Order of two Bloch levels at k = (1/2, 1/2, 1/2) in a body-centred tetragonal lattice with space group I4̄m2

A particle in the infinite continuum has H = −∇² + V, with

V = 0.1 C₁ + 0.1 C₂ − 0.1 C₃
C₁ = cos x cos z + cos y cos z
C₂ = cos x sin z − cos y sin z
C₃ = cos x cos y

The coordinates are the phases bᵢ·r of the conventional cell's reciprocal basis, so ∇² = ∂x² + ∂y² + 0.25∂z², with energies in units of ħ²b₁²/2m. Reciprocal vectors G = (h, j, l) have integer entries with h + j + l even, and |G|² = h² + j² + 0.25l².

At Bloch vectors ±k, with k = (1/2, 1/2, 1/2), sector A is even under (x, y, z) → (−y, −x, −z), and odd under (−x, y, z). Sector B is odd under (−x, y, z) and (−y, −x, −z). Bound their lowest levels, E_A and E_B, and Δ = E_B − E_A.

Bounds are rounded outwards (lower ones down, upper ones up), and each term in a sum's upper bound is rounded up. Percentages, and bounds on Δ for this V, come from the printed numbers.

Term by term V ≥ −(0.1×2 + 0.1×2 + 0.1×1) = −0.5, and subdividing the cell proves V ≥ v = −0.301.

Sector A has symmetrized waves of kinetic energy 0.5625, 1.0625, 2.0625, …, of which seven are needed.

function | kinetic energy t | mean square
f₁ = sin(x/2) sin(y/2) cos(z/2) | 0.5625 | 1/8
f₂ = sin(x/2) sin(y/2) cos(3z/2) | 1.0625 | 1/8
f₃ = sin(3x/2) sin(y/2) cos(z/2) + sin(x/2) sin(3y/2) cos(z/2) | 2.5625 | 1/4
f₄ = sin(3x/2) sin(y/2) sin(z/2) − sin(x/2) sin(3y/2) sin(z/2) | 2.5625 | 1/4
f₅ = sin(3x/2) sin(y/2) cos(3z/2) + sin(x/2) sin(3y/2) cos(3z/2) | 3.0625 | 1/4
f₆ = sin(3x/2) sin(y/2) sin(3z/2) − sin(x/2) sin(3y/2) sin(3z/2) | 3.0625 | 1/4
f₇ = sin(3x/2) sin(3y/2) cos(z/2) | 4.5625 | 1/8

C₁f₁ = −(1/2) f₁ − (1/2) f₂ + (1/4) f₃ + (1/4) f₅
C₂f₁ = (1/4) f₄ + (1/4) f₆
C₃f₁ = (1/4) f₁ − (1/4) f₃ + (1/4) f₇
Vf₁ = −0.075 f₁ − 0.05 f₂ + 0.05 f₃ + 0.025 f₄ + 0.025 f₅ + 0.025 f₆ − 0.025 f₇

So f₁ has energy θ = 0.5625 − 0.075 = 0.4875, and squared couplings (after normalization) w₂ = 0.05² = 0.0025, w₃ = 0.05²×2 = 0.005, w₄ = 0.025²×2 = 0.00125, w₅ = 0.025²×2 = 0.00125, w₆ = 0.025²×2 = 0.00125 and w₇ = 0.025² = 0.000625. Orthogonal to f₁, H ≥ t + v ≥ 1.0625 − 0.301 = 0.7615. By the Schur complement, any E below 0.7615 with Σ w/(t + v − E) ≤ θ − E is a lower bound. At E = 0.474 the sum is 0.0025/0.2875 + 0.00625/1.7875 + 0.0025/2.2875 + 0.000625/3.7875 ≤ 0.0087 + 0.0035 + 0.0011 + 0.0002 = 0.0135, and θ − E = 0.0135, so E_A ≥ 0.474. Temple's inequality, with variance Σw = 0.011875 and the second level at least 0.7615, gives 0.4875 − 0.011875/0.274 ≥ 0.444. V averages −0.025 in f₂, so f₁ + u f₂ has energy (0.4875 − 0.1 u + 1.0375 u²)/(1 + u²), and u = 0.09 gives E_A ≤ 0.483.

Sector B starts at t = 0.5625, 1.0625, 2.0625, …, of which seven are needed.

function | t | mean square
g₁ = sin(x/2) sin(y/2) sin(z/2) | 0.5625 | 1/8
g₂ = sin(x/2) sin(y/2) sin(3z/2) | 1.0625 | 1/8
g₃ = sin(3x/2) sin(y/2) cos(z/2) − sin(x/2) sin(3y/2) cos(z/2) | 2.5625 | 1/4
g₄ = sin(3x/2) sin(y/2) sin(z/2) + sin(x/2) sin(3y/2) sin(z/2) | 2.5625 | 1/4
g₅ = sin(3x/2) sin(y/2) cos(3z/2) − sin(x/2) sin(3y/2) cos(3z/2) | 3.0625 | 1/4
g₆ = sin(3x/2) sin(y/2) sin(3z/2) + sin(x/2) sin(3y/2) sin(3z/2) | 3.0625 | 1/4
g₇ = sin(3x/2) sin(3y/2) sin(z/2) | 4.5625 | 1/8

C₁g₁ = (1/2) g₁ − (1/2) g₂ − (1/4) g₄ + (1/4) g₆
C₂g₁ = (1/4) g₃ − (1/4) g₅
C₃g₁ = (1/4) g₁ − (1/4) g₄ + (1/4) g₇
Vg₁ = 0.025 g₁ − 0.05 g₂ + 0.025 g₃ − 0.025 g₅ + 0.025 g₆ − 0.025 g₇

Here θ = 0.5625 + 0.025 = 0.5875, and w₂ = 0.05² = 0.0025, w₃ = 0.025²×2 = 0.00125, w₅ = 0.025²×2 = 0.00125, w₆ = 0.025²×2 = 0.00125 and w₇ = 0.025² = 0.000625. E must stay below 1.0625 − 0.301 = 0.7615. At E = 0.572 the sum is 0.0025/0.1895 + 0.00125/1.6895 + 0.0025/2.1895 + 0.000625/3.6895 ≤ 0.0132 + 0.0008 + 0.0012 + 0.0002 = 0.0154, and θ − E = 0.0155, so E_B ≥ 0.572. Temple's inequality, with variance Σw = 0.006875, gives 0.5875 − 0.006875/0.174 ≥ 0.547. V averages −0.025 in g₂, so g₁ + u g₂ has energy (0.5875 − 0.1 u + 1.0375 u²)/(1 + u²), and u = 0.11 gives E_B ≤ 0.583.

So far 0.089 ≤ Δ ≤ 0.109, which already puts A lower. Now let P project on a sector's n functions of least kinetic energy, listed above or not. Ritz's upper bound ignores the rest. Schur's lower bound keeps the couplings to them, but lowers V to −0.301 among them. Aronszajn's lowers W = V + 0.301 ≥ 0 to WP(PWP)⁻¹PW, and also bounds the second level, which Temple's inequality needs.

sector | n | Ritz (upper) | Schur | Aronszajn | Temple | (upper − best lower)/splitting | time
A | 1 | 0.488 | 0.474 | 0.474 | 0.446 | 14% | 4 ms
A | 3 | 0.4830 | 0.4780 | 0.4781 | 0.4652 | 4.8% | 5 ms
A | 7 | 0.47879 | 0.47859 | 0.47859 | 0.47749 | 0.20% | 4 ms
A | 16 | 0.4786094 | 0.4786065 | 0.4786065 | 0.4785789 | 0.0029% | 5 ms
A | 37 | 0.47860668 | 0.47860667 | 0.47860667 | 0.47860662 | 9.9×10⁻⁶% | 7 ms
B | 1 | 0.588 | 0.572 | 0.572 | 0.552 | 16% | 3 ms
B | 3 | 0.5820 | 0.5796 | 0.5796 | 0.5711 | 2.4% | 5 ms
B | 7 | 0.58014 | 0.57995 | 0.57995 | 0.57874 | 0.19% | 4 ms
B | 16 | 0.57997181 | 0.57997084 | 0.57997084 | 0.57995861 | 0.00096% | 5 ms

Hence 0.10136416 ≤ Δ ≤ 0.10136514, and A is lower. Among all the levels at this k (uncertified), E_A is band 1 and E_B is band 3.

First-order perturbation theory gives Δ = 0.1. Second order gives 0.4875 − 0.0025/0.5 − 0.00625/2 − 0.0025/2.5 − 0.000625/4 ≈ 0.47822 for A, which is provably too low, by about 0.38% of |Δ|. For B it gives 0.5875 − 0.0025/0.5 − 0.00125/2 − 0.0025/2.5 − 0.000625/4 ≈ 0.58072, which is provably too high, by about 0.74% of |Δ|.

By Hellmann–Feynman, ⟨C⟩ is a level's slope in that term's amplitude. The means in the converged states are uncertified, and the last column is proved.

term | mean in f₁ | in state A | in g₁ | in state B | Δ without the term
C₁ | −1/2 | −0.63 | 1/2 | 0.37 | [−0.000001, 0.000001]
C₂ | 0 | −0.02 | 0 | −0.02 | [0.101, 0.102]
C₃ | 1/4 | 0.28 | 1/4 | 0.26 | [0.0989, 0.0990]